Anticommuting sets for the XY model on an infinite decorated chain of three sites per cell

Each site has a spin ½ with Pauli matrices X, Y, Z, and a string is a product of these. H is the sum of h over all shifts of the site numbers by multiples of 3. Enclose the ground-state energy per cell, e₀, for
  (a) h = 2X₁X₃ + 2X₂X₃ + 2X₂X₅ + Y₁Y₃ + Y₂Y₃ + Y₂Y₅
  (b) h = −2X₁X₃ − 2X₂X₃ − 3X₂X₅ − 2Y₁Y₃ − 2Y₂Y₃ − Y₂Y₅
  (c) h = 2X₁X₃ + 2X₂X₃ + 2X₂X₅ + 4Y₁Y₃ + Y₂Y₃ + 2Y₂Y₅

Bounds are rounded outwards (lower ones down, upper ones up). Percentages come from the rounded numbers as printed.

(a) Giving each term its own lowest eigenvalue, e₀ ≥ −9. After averaging the state over shifts, a string and its shifts have the same mean. These terms anticommute:
  X₁X₃ with Y₂Y₃
  X₂X₃ with Y₁Y₃, Y₂Y₅
  X₂X₅ with Y₂Y₃, Y₅Y₆, Y₅Y₈
  Y₂Y₅ with X₅X₆, X₅X₈
A sum Σ aP of mutually anticommuting strings squares to Σ a², so it is at least −√(Σ a²). Splitting the terms into such groups,
  2X₁X₃ + Y₂Y₃ ≥ −√(4 + 1) = −√5
  2X₂X₃ + Y₁Y₃ ≥ −√(4 + 1) = −√5
  Y₂Y₅ + 2X₅X₈ ≥ −√(1 + 4) = −√5
and e₀ ≥ −3√5 ≥ −6.7083.

For an upper bound, take these blocks side by side (unnormalized, with Z = 1 on ↑), repeated every six sites:
  3|↑↑↑⟩ + 6|↑↑↓⟩ − 4|↑↓↑⟩ − 5|↑↓↓⟩ − 5|↓↑↑⟩ − 4|↓↑↓⟩ + 6|↓↓↑⟩ + 3|↓↓↓⟩ on sites 1, 2 and 3, with ⟨X₂⟩ = ⟨X₁X₃⟩ = −42/43, ⟨Y₂⟩ = 0, ⟨Y₁Y₃⟩ = −18/43, ⟨X₂X₃⟩ = −39/43, ⟨Y₂Y₃⟩ = −9/43
  3|↑↑↑⟩ − 6|↑↑↓⟩ + 4|↑↓↑⟩ − 5|↑↓↓⟩ + 5|↓↑↑⟩ − 4|↓↑↓⟩ + 6|↓↓↑⟩ − 3|↓↓↓⟩ on sites 4, 5 and 6, with ⟨X₅⟩ = 42/43, ⟨Y₅⟩ = 0, ⟨X₄X₆⟩ = −42/43, ⟨Y₄Y₆⟩ = −18/43, ⟨X₅X₆⟩ = −39/43, ⟨Y₅Y₆⟩ = −9/43
A term's mean is the product of its parts' means in the blocks. The terms of h and of its shift by 3 give e₀ ≤ [2·(−42/43) + 2·(−39/43) + 2·(−42/43)·(42/43) − 18/43 − 9/43 + 2·(−42/43) + 2·(−39/43) + 2·(42/43)·(−42/43) − 18/43 − 9/43]/2 ≤ −6.3034.

Hence −6.7083 ≤ e₀ ≤ −6.3034, a gap of 6.4% of the trial energy's depth below the spectrum's mean (at 0). A ring of 12 sites gives −6.397 (uncertified).

(b) Term by term, e₀ ≥ −12. Grouping the terms,
  −2X₁X₃ − 2Y₂Y₃ ≥ −√(4 + 4) = −2√2
  −2X₂X₃ − 2Y₁Y₃ ≥ −√(4 + 4) = −2√2
  −Y₂Y₅ − 3X₅X₈ ≥ −√(1 + 9) = −√10
and e₀ ≥ −4√2 − √10 ≥ −8.8192.

Putting a = ⟨P⟩ gives Σ⟨P⟩² ≤ 1 on any such set. These inequalities can be added with weights, even where the sets overlap. The weighted sets
  5 × {X₂X₃, Y₁Y₃}
  4 × {X₁X₃, Y₂Y₃}
  3 × {X₂X₅, Y₂Y₃}
  3 × {Y₂Y₅, X₅X₈}
add up to 4⟨X₁X₃⟩² + 5⟨X₂X₃⟩² + 6⟨X₂X₅⟩² + 5⟨Y₁Y₃⟩² + 7⟨Y₂Y₃⟩² + 3⟨Y₂Y₅⟩² ≤ 15. By Cauchy–Schwarz, with each squared coupling divided by its coefficient in that sum,
  ⟨h⟩² ≤ 15·(4/4 + 4/5 + 9/6 + 4/5 + 4/7 + 1/3) = 1051/14,
so e₀ ≥ −8.6644.

For an upper bound, take the state, repeated every three sites:
  2|↑↑↑⟩ + 7|↑↑↓⟩ + 4|↑↓↑⟩ + 6|↑↓↓⟩ + 6|↓↑↑⟩ + 4|↓↑↓⟩ + 7|↓↓↑⟩ + 2|↓↓↓⟩ on sites 1, 2 and 3, with ⟨X₂⟩ = ⟨X₁X₃⟩ = 20/21, ⟨Y₂⟩ = 0, ⟨Y₁Y₃⟩ = 68/105, ⟨X₂X₃⟩ = 16/21, ⟨Y₂Y₃⟩ = 32/105
This gives ⟨h⟩ = −2·(20/21) − 2·(16/21) − 3·(20/21)·(20/21) − 2·(68/105) − 2·(32/105) = −1184/147 ≤ −8.0544.

Hence −8.6644 ≤ e₀ ≤ −8.0544, a gap of 7.6% of the trial energy's depth below the spectrum's mean (at 0). A ring of 12 sites gives −8.171.

(c) Term by term, e₀ ≥ −13. Grouping the terms,
  2X₁X₃ + Y₂Y₃ ≥ −√(4 + 1) = −√5
  2X₂X₃ + 4Y₁Y₃ ≥ −√(4 + 16) = −2√5
  2Y₂Y₅ + 2X₅X₈ ≥ −√(4 + 4) = −2√2
and e₀ ≥ −2√2 − 3√5 ≥ −9.5367.

For an upper bound, take these blocks side by side, repeated every six sites:
  |↑↑⟩ + 4|↑↓⟩ − 4|↓↑⟩ − |↓↓⟩ on sites 1 and 3, with ⟨X₃⟩ = 8/17, ⟨Y₃⟩ = 0, ⟨X₁X₃⟩ = −1, ⟨Y₁Y₃⟩ = −15/17
  2|↑↑⟩ + 3|↑↓⟩ − 3|↓↑⟩ − 2|↓↓⟩ on sites 2 and 5, with ⟨X₂⟩ = −12/13, ⟨Y₂⟩ = ⟨Y₅⟩ = 0, ⟨X₅⟩ = 12/13, ⟨X₂X₅⟩ = −1, ⟨Y₂Y₅⟩ = −5/13
  |↑↑⟩ − 4|↑↓⟩ + 4|↓↑⟩ − |↓↓⟩ on sites 4 and 6, with ⟨X₆⟩ = −8/17, ⟨Y₆⟩ = 0, ⟨X₄X₆⟩ = −1, ⟨Y₄Y₆⟩ = −15/17
The terms of h and of its shift by 3 give e₀ ≤ [2·(−1) + 2·(−12/13)·(8/17) + 2·(−1) + 4·(−15/17) + 2·(−5/13) + 2·(−1) + 2·(12/13)·(−8/17) + 2·(12/13)·(−12/13) + 4·(−15/17)]/2 ≤ −8.6348.

Hence −9.5367 ≤ e₀ ≤ −8.6348, a gap of 10% of the trial energy's depth below the spectrum's mean (at 0). A ring of 12 sites gives −9.254.